Intermediate Hamiltonians for the exponential-cosine screened Coulomb potential

In the continuum in three dimensions, H = −½∇² + V(r) in atomic units, with V(r) = −e^(−0.5r) cos(0.5r)/r. Bound the lowest level E with ℓ = 0, by splitting off a solvable Coulomb Hamiltonian H₀ and projecting the rest on N functions. Errors, in brackets, are relative to the binding energy.

Bounds are rounded outwards (lower ones down, upper ones up), and the Sturmians' κ and Z in the safe direction. Errors come from the printed numbers.

Write H = H₀ + W with W > 0. By Cauchy–Schwarz, W ≥ Σ|i⟩(B⁻¹)ᵢⱼ⟨j| for any N functions, where Bᵢⱼ = ⟨i|1/W|j⟩. Bazley takes H₀'s lowest eigenstates, so the levels are bounded below by those of an N×N matrix, but capped at the first level of H₀ that is left out. Ritz's upper bound uses ⟨i|W|j⟩ in place of B⁻¹. Integrals and eigenvalues are enclosed in interval arithmetic, and errors are measured from the middle of a validated node count's interval. The tables give that matrix's lowest eigenvalue, the cap, and the resulting bounds.

For ℓ = 0, −0.0776837 < E < −0.0776836. The base potential −1/r leaves W = 1/r − cos(0.5r)e^(−0.5r)/r. H₀'s levels begin −0.5, −1/8 and −1/18, and its first two reduced radial functions are r e^(−r) and (1 − r/2)r e^(−r/2). In the first, ⟨1/W⟩ ≈ 2.36610, whose inverse 0.422636 replaces ⟨W⟩ = 73/169 ≈ 0.431953. For N = 2, with normalized functions, B ≈ [[2.36610, −0.317835], [−0.317835, 5.89386]] and B⁻¹ ≈ [[0.425720, 0.0229576], [0.0229576, 0.170906]].
N | matrix's lowest | cap | lower | Ritz
1 | −0.077364 | −1/8 | −0.1250 (61%) | −0.0680 (12%)
2 | −0.078516 | −1/18 | −0.07852 (1.1%) | −0.0764 (1.7%)
3 | −0.078494 | −1/32 | −0.07850 (1.1%) | −0.07672 (1.2%)
4 | −0.078480 | −0.02 | −0.07848 (1.0%) | −0.07682 (1.1%)
6 | −0.078467 | −1/98 | −0.07847 (1.0%) | −0.07689 (1.0%)
The cap sets the lower bound on E at N = 1.

Bound Coulomb states are not complete, but the Sturmians Sₙ, which are r e^(−κr) times Laguerre polynomials orthonormal in the weight 1/r, are. With a base −Z/r, they make H₀ + ½κ² diagonal, with entries κ(n + 1) − Z for n = 0, 1, …. Projecting W on Sₙ/r then proves E ≥ −½κ² if that diagonal plus B⁻¹ is positive, and no omitted entry is negative. Any Z ≥ 1 keeps W positive, and Z is taken about as large as the omitted entries allow. The Ritz column uses its own κ, at which −½κ² is its result. For N = 1, κ = 0.538 and Z = 1.03 give the entries −0.492 and 0.046, and B⁻¹ ≈ 0.492334 lifts the first to 0.00033. For N = 2, κ = 0.43 and Z = 1.28 give the entries −0.85, −0.42 and 0.01. Then B ≈ [[1.104872, 0.3055365], [0.3055365, 1.072880]], and the sum [[0.132453, −0.279784], [−0.279784, 0.591748]] has determinant 0.00010.
N | κ | Z | lower | Sturmian Ritz | time
1 | 0.538 | 1.03 | −0.1448 (86%) | none found | 70 ms
2 | 0.43 | 1.28 | −0.0925 (19%) | none found | 0.2 s
3 | 0.4037 | 1.61 | −0.0815 (4.9%) | none found | 0.3 s
4 | 0.3967 | 1.98 | −0.0787 (1.3%) | −0.0677 (13%) | 0.4 s
6 | 0.3944 | 2.7 | −0.077776 (0.12%) | −0.07675 (1.2%) | 0.8 s
From below, six Sturmians beat the best result with six bound states.